Smearing bounds for an electron gas in three bands

Point charges Z fill space on a rigid background of charge density −3/(4πr_s³), with Coulomb forces, in Hartree units. We bound the ground-state energy per particle, ε, at r_s = 0.2, 1.5, 6 and 50.

Species | Fixed share | Z | Principal masses | Statistics
A | 0.4 | 1 | 1, 1, 5 | Fermi, eight flavours
B | 0.3 | 1 | 2, 2, 40 | Fermi, six flavours
C | 0.3 | 1 | 4 | Fermi, eight flavours

Bounds are rounded outwards (lower ones down, upper ones up), and each species' trial energy is rounded up. Gaps come from the printed numbers.

Following Lieb and Narnhofer, smear each charge over a radius R, with a share Q(y) of it within yR. By Newton's theorem that lowers the repulsion, and with the self-energies Z²α/R added the electrostatic energy is positive. Here α = (1 + ∫₀¹Q²/y² dy)/2. The background costs ZβR²/(2r_s³) more, with β = ∫₀¹y² dQ. The best R = r_s∛(Zα/β) bounds the potential energy by −cZ^(5/3)/r_s, where c = (3/2)∛(α²β).

(a) The density ∝ (1 + 3y)/y² has Q = (2/5)y + (3/5)y², so Q²/y² = 4/25 + (12/25)y + (9/25)y². Then 2α = 1 + 4/25 + 6/25 + 3/25 = 38/25, and β = 2/15 + 3/10 = 13/30. So ∛(α/β) = 1.206 and c ≤ 0.9454.

(b) The density ∝ y(1 + 2y³)(1 − y³) has Q = (35/27)y⁴ + (20/27)y⁷ − (28/27)y¹⁰, so Q²/y² = (1225/729)y⁶ + (1400/729)y⁹ − (520/243)y¹² − (1120/729)y¹⁵ + (784/729)y¹⁸. Then 2α = 1 + 175/729 + 140/729 − 40/243 − 70/729 + 784/13851 = 70/57, and β = 70/81 + 140/243 − 70/81 = 140/243. So ∛(α/β) = 1.021 and c ≤ 0.9017.

(c) The density ∝ (1 + 3y)(1 − y⁴)/y² has Q = (5/9)y + (5/6)y² − (1/9)y⁵ − (5/18)y⁶, so Q²/y² = 25/81 + (25/27)y + (25/36)y² − (10/81)y⁴ − (40/81)y⁵ − (25/54)y⁶ + (1/81)y⁸ + (5/81)y⁹ + (25/324)y¹⁰. Then 2α = 1 + 25/81 + 25/54 + 25/108 − 2/81 − 20/243 − 25/378 + 1/729 + 1/162 + 25/3564 = 103538/56133, and β = 5/27 + 5/12 − 5/63 − 5/24 = 475/1512. So ∛(α/β) = 1.432 and c ≤ 0.9662.

The uniform ball has α = β = 3/5 and c = 9/10, the best of these. Ideal Fermi seas, with the masses' geometric mean, bound the kinetic energy by (0.4 × 0.139215 + 0.3 × 0.0438500 + 0.3 × 0.0491274)/r_s² = 0.0835792/r_s². From above, fermions take the best of a Fermi sea, a polarized one and a polarized determinant of Gaussians on a bcc lattice. The species are either mixed but independent, or apart in neutral domains, and the table has each one's energy per particle.

r_s | 0.2 | 1.5 | 6 | 50
ε ≥, (a) | −2.638 | −0.5932 | −0.1553 | −0.01888
ε ≥, (b) | −2.420 | −0.5640 | −0.1480 | −0.01801
ε ≥, (c) | −2.742 | −0.6070 | −0.1588 | −0.01930
ε ≥, uniform balls | −2.411 | −0.5629 | −0.1477 | −0.01797
A mixed | 2.474 (sea) | −0.0723 (sea) | −0.0552 (crystal) | −0.01090 (crystal)
B mixed | 0.206 (sea) | −0.1514 (polarized) | −0.0672 (crystal) | −0.01063 (crystal)
C mixed | 0.263 (sea) | −0.1776 (crystal) | −0.0719 (crystal) | −0.01082 (crystal)
ε ≤, mixed | 1.131 | −0.1276 | −0.0638 | −0.01079
A apart | 5.045 (sea) | −0.0681 (sea) | −0.0625 (polarized) | −0.01428 (crystal)
B apart | 1.116 (sea) | −0.1787 (polarized) | −0.0899 (crystal) | −0.01543 (crystal)
C apart | 1.298 (sea) | −0.1899 (polarized) | −0.0983 (crystal) | −0.01579 (crystal)
ε ≤, apart | 2.743 | −0.1378 | −0.0814 | −0.01507
best gap/(0.9/r_s) | 79% | 71% | 44% | 16%